Density-matrix bounds for ClBS as the B–S bond stretches, (8e, 8o)

The model geometry is linear, with these bond lengths in Å: B–S 1.61; B–Cl 1.69. From there B–S is set to r = 1.4, 1.61, 1.9, 2.3, 2.7, 3.2 and 4 Å, the pieces moving rigidly. At each point H is the Coulomb Hamiltonian of 8 electrons in the 8 natural orbitals of a ¹A₁ CASSCF/cc-pVDZ solution, with 15 inner orbitals (9 a₁, 3 b₁, 3 b₂) kept full. This finite model is defined by its integrals in double precision, and its lower bounds say nothing about the continuum.

Orbitals at 1.61 Å (C2v labels; main atomic weights):
1 (a₁): σ(B–Cl); Cl 3p 69%, B 2p 19%
2 (a₁): σ(B–S); S 3p 66%, B 2s 18%
3 (b₁), 4 (b₂): π(B–S); S 3p 74%, B 2p 25%
5 (b₁), 6 (b₂): π*(B–S); B 2p 60%, S 3p 24%, non-valence 12%
7 (a₁): σ*(B–S); B 2s 39%, S 3p 28%, non-valence 17%
8 (a₁): σ*(B–Cl); B 2p 34%, Cl 3p 23%, non-valence 20%

E(r) is H's lowest singlet eigenvalue, in millihartree (mEh) from −881.784 hartree. The correlation energy will mean its depth below the restricted Hartree–Fock solution of H that is reached from Φ, the closed-shell determinant of these orbitals with most weight in that state. How do the lower bounds hold up along this path, and do MP2 or coupled cluster fall below them?

Energy bounds are rounded outwards (lower ones down, upper ones up), and MP2, CCSD and CCSD(T) energies towards E. The bounds' gaps, and the percentages that follow, come from the printed numbers.

⟨H⟩ is linear in the one- and two-electron density matrices (the moments), so its minimum under conditions that every state obeys is a lower bound, here certified in interval arithmetic. The minimizing moments are called the optimum. With annihilators a, occupations n = a†a and their total N, ⟨B†B⟩ ≥ 0 for any linear combination B of monomials aa (D), a†a† (Q) or a†a (G). For aaa (T1) or a†aa (T2), the three-electron terms cancel in ⟨B†B + BB†⟩ ≥ 0. The moments are spin-invariant, and obey the sum rules ⟨X(N − 8)⟩ = ⟨XS_z⟩ = 0 for X = 1 or a†a.

Full CI gives the trial state Ψ (¹A₁), which is numerically exact, so the gaps below are the lower bounds' own slack.
r | natural occupations | weight of Φ | correlation energy | E ≤
1.4 Å | 1.99 1.97 1.97 1.97 0.04 0.04 0.02 0.01 | 0.95 | 78.4 | −23.275
1.61 Å | 1.98 1.97 1.96 1.96 0.04 0.04 0.03 0.01 | 0.94 | 85.1 | −85.099
1.9 Å | 1.98 1.95 1.95 1.95 0.06 0.06 0.05 0.01 | 0.92 | 95.2 | −46.307
2.3 Å | 1.98 1.93 1.93 1.90 0.10 0.07 0.07 0.01 | 0.88 | 97.4 | 50.115
2.7 Å | 1.98 1.91 1.91 1.83 0.18 0.09 0.09 0.01 | 0.83 | 75.4 | 122.623
3.2 Å | 1.99 1.88 1.80 1.80 0.40 0.06 0.06 0.01 | 0.75 | 62.3 | 157.015
4 Å | 1.99 1.88 1.70 1.70 0.60 0.06 0.06 0.01 | 0.65 | 69.7 | 161.488

Lower bounds, with each gap as a share of the correlation energy:
r | DQ | DQG | DQG+T1 | DQG+T1+T2
1.4 Å | −445 (538%) | −31.41 (10%) | −25.34 (2.6%) | −23.515 (0.31%)
1.61 Å | −550 (546%) | −94.04 (11%) | −87.85 (3.2%) | −85.451 (0.41%)
1.9 Å | −601 (583%) | −57.11 (11%) | −50.31 (4.2%) | −46.965 (0.69%)
2.3 Å | −667 (736%) | 36.00 (14%) | 43.29 (7.0%) | 48.631 (1.5%)
2.7 Å | −840 (1277%) | 104.64 (24%) | 112.24 (14%) | 120.648 (2.6%)
3.2 Å | −951 (1779%) | 148.39 (14%) | 152.21 (7.7%) | 156.537 (0.77%)
4 Å | −1098 (1807%) | 158.31 (4.6%) | 160.182 (1.9%) | 161.445 (0.062%)
mean seconds | 0.08 | 0.1 | 0.3 | 2.1

Next is the DQG optimum, uncertified. An eigenvalue is the least value of a condition's mean square over B with coefficients of norm 1 (– if above −10⁻⁵). At 3.2 Å and 4 Å another singlet is so close that the optimum may resemble a mixture of states.
r | DQG gap | largest difference from Ψ's occupations | T1 eigenvalue | T2 eigenvalue | gap closed by T1
1.4 Å | 8.135 | 0.0067 | −0.0085 | −0.012 | 75%
1.61 Å | 8.941 | 0.0078 | −0.0096 | −0.013 | 69%
1.9 Å | 10.803 | 0.011 | −0.011 | −0.014 | 63%
2.3 Å | 14.115 | 0.016 | −0.015 | −0.018 | 52%
2.7 Å | 17.983 | 0.030 | −0.018 | −0.029 | 42%
3.2 Å | 8.625 | 0.050 | −0.012 | −0.026 | 44%
4 Å | 3.178 | 0.037 | −0.013 | −0.034 | 59%

At 1.61 Å, Ψ has the leading weights |22220000⟩ 0.939, |22111100⟩ 0.011, |22022000⟩ 0.0079 (digits are occupations of that point's natural orbitals, in order). The DQG optimum violates T1, for example on orbitals 3, 4 [π(B–S)] and 5, 6 [π*(B–S)]. Take B₁ = a₅↑a₄↓a₄↑ and B₂ = a₆↓a₄↑a₃↑ (braces are anticommutators).
rounded mean of | Ψ | DQG
{B₁†, B₁} = n₄↑n₄↓n₅↑ + (1−n₄↑)(1−n₄↓)(1−n₅↑) = 1 − n₄↑ − n₄↓ − n₅↑ + n₄↑n₄↓ + n₄↑n₅↑ + n₄↓n₅↑ | 0.0236 | 0.0241
{B₂†, B₂} = n₃↑n₄↑n₆↓ + (1−n₃↑)(1−n₄↑)(1−n₆↓) | 0.0101 | 0.0031
{B₁†, B₂} = −[n₄↑ + (1−n₄↑)]a†₄↓a†₅↑a₆↓a₃↑ = −a†₄↓a†₅↑a₆↓a₃↑ | −0.0116 | −0.0125
In the last column the cross term's size exceeds the Cauchy–Schwarz limit √(0.0241×0.0031) = 0.0086. For B = B₁ + 2B₂, ⟨B†B + BB†⟩ = 0.0241 + 4×0.0031 − 4×0.0125 = −0.0135, against 0.0176 in Ψ. Alone, this 2×2 block gives E ≥ −93.93, closing 1.2% of the gap.

That optimum also violates T2, for example on orbitals 4 [π(B–S)] and 5, 6 [π*(B–S)]. Take B₁ = a†₅↓a₆↑a₄↓ and B₂ = a†₅↑a₆↑a₄↑.
rounded mean of | Ψ | DQG
{B₁†, B₁} = n₄↓(1−n₅↓)n₆↑ + (1−n₄↓)n₅↓(1−n₆↑) = n₅↓ − n₄↓n₅↓ + n₄↓n₆↑ − n₅↓n₆↑ | 0.0104 | 0.0037
{B₂†, B₂} = n₄↑(1−n₅↑)n₆↑ + (1−n₄↑)n₅↑(1−n₆↑) | 0.0035 | −0.0010
{B₁†, B₂} = −[n₆↑ + (1−n₆↑)]a†₄↓a†₅↑a₅↓a₄↑ = −a†₄↓a†₅↑a₅↓a₄↑ | −0.0016 | −0.0042
The last column's −0.0010 for B₂ is already impossible, and the cross term makes it worse. For B = B₁ + B₂, ⟨B†B + BB†⟩ = 0.0037 − 0.0010 − 2×0.0042 = −0.0057, against 0.0107 in Ψ. Alone, this 2×2 block gives E ≥ −93.93, closing 1.2% of the gap.

At 2.7 Å, where the DQG gap is largest in mEh, Ψ has the leading weights |22220000⟩ 0.828, |21211100⟩ 0.038, |22111010⟩ 0.038. The DQG optimum violates T1, for example on orbitals 1 [σ(B–Cl)], 6 [π*(B–S, B–Cl)] and 8 [σ*(B–Cl)]. For B = a₈↑a₆↓a₁↑, {B†, B} = n₁↑n₆↓n₈↑ + (1−n₁↑)(1−n₆↓)(1−n₈↑) = 1 − n₁↑ − n₆↓ − n₈↑ + n₁↑n₆↓ + n₁↑n₈↑ + n₆↓n₈↑ has the mean 0.001 in Ψ, but −0.004 in that optimum. Alone, this inequality gives E ≥ 104.88, closing 1.3% of the gap.

That optimum also violates T2, for example on orbitals 4 [σ(B–S)], 5 [σ*(B–S)] and 6 [π*(B–S, B–Cl)]. Take B₁ = a†₆↓a₆↑a₅↑ and B₂ = a†₄↓a₅↑a₄↑.
rounded mean of | Ψ | DQG
{B₁†, B₁} = n₅↑n₆↑(1−n₆↓) + (1−n₅↑)(1−n₆↑)n₆↓ = n₆↓ + n₅↑n₆↑ − n₅↑n₆↓ − n₆↑n₆↓ | 0.016 | 0.015
{B₂†, B₂} = n₄↑(1−n₄↓)n₅↑ + (1−n₄↑)n₄↓(1−n₅↑) | 0.014 | −0.002
{B₁†, B₂} = −[n₅↑ + (1−n₅↑)]a†₄↓a†₆↑a₆↓a₄↑ = −a†₄↓a†₆↑a₆↓a₄↑ | −0.007 | −0.010
The last column's −0.002 for B₂ is already impossible, and the cross term makes it worse. For B = B₁ + 2B₂, ⟨B†B + BB†⟩ = 0.015 − 4×0.002 − 4×0.010 = −0.033, against 0.044 in Ψ. Alone, this 2×2 block gives E ≥ 104.77, closing 0.7% of the gap.

At 4 Å, Ψ has the leading weights |22220000⟩ 0.654, |22022000⟩ 0.139, |22202000⟩ 0.139. The DQG optimum violates T1, for example on orbitals 2 [σ on B] and 6, 7 [B 2pπ]. Take B₁ = a₇↓a₇↑a₆↑ and B₂ = a₆↑a₂↓a₂↑.
rounded mean of | Ψ | DQG
{B₁†, B₁} = n₆↑n₇↑n₇↓ + (1−n₆↑)(1−n₇↑)(1−n₇↓) = 1 − n₆↑ − n₇↑ − n₇↓ + n₆↑n₇↑ + n₆↑n₇↓ + n₇↑n₇↓ | 0.939 | 0.930
{B₂†, B₂} = n₂↑n₂↓n₆↑ + (1−n₂↑)(1−n₂↓)(1−n₆↑) | 0.031 | 0.027
{B₁†, B₂} = [n₆↑ + (1−n₆↑)]a†₇↑a†₇↓a₂↓a₂↑ = a†₇↑a†₇↓a₂↓a₂↑ | −0.169 | −0.174
In the last column the cross term's size exceeds the Cauchy–Schwarz limit √(0.930×0.027) = 0.158. For B = B₁ + 5B₂, ⟨B†B + BB†⟩ = 0.930 + 25×0.027 − 10×0.174 = −0.135, against 0.024 in Ψ. Alone, this 2×2 block, the better of two tried, gives E ≥ 158.76, closing 14% of the gap.

MP2, CCSD (iterated from the CISD amplitudes) and CCSD(T) are floating-point values for the same H, on the restricted Hartree–Fock solution that Φ relaxes to.
r | HOMO–LUMO gap (hartree) | MP2 | CCSD | CCSD(T)
1.4 Å | 0.72 | −13.9 | −22.71 | −22.87
1.61 Å | 0.63 | −76.6 | −83.77 | −84.57
1.9 Å | 0.53 | −35.5 | −42.9 | −45.57
2.3 Å | 0.45 | 80.0 | 55.3 | 51.22
2.7 Å | 0.38 | 164.2 | 125.1 | 123.48
3.2 Å | 0.35 | 193.8 | 157.97 | 157.57
4 Å | 0.35 | 205.7 | 161.85 | 161.74
All the values shown lie above the upper bounds, and so above E.

One point's lower bound and another's upper bound enclose E(4 Å) − E(1.61 Å), which the trial energies put at 246.587.
conditions | at least | at most | width over that
DQG | 158.31 − (−85.099) = 243.409 | 161.488 − (−94.04) = 255.528 | 4.9%
DQG+T1 | 160.182 − (−85.099) = 245.281 | 161.488 − (−87.85) = 249.338 | 1.6%
DQG+T1+T2 | 161.445 − (−85.099) = 246.544 | 161.488 − (−85.451) = 246.939 | 0.16%
DQG proves that 1.61 Å is the lowest of these points in this orbital space, whereas DQ cannot rule out 1.4 Å, 1.9 Å, 2.3 Å, 2.7 Å, 3.2 Å or 4 Å.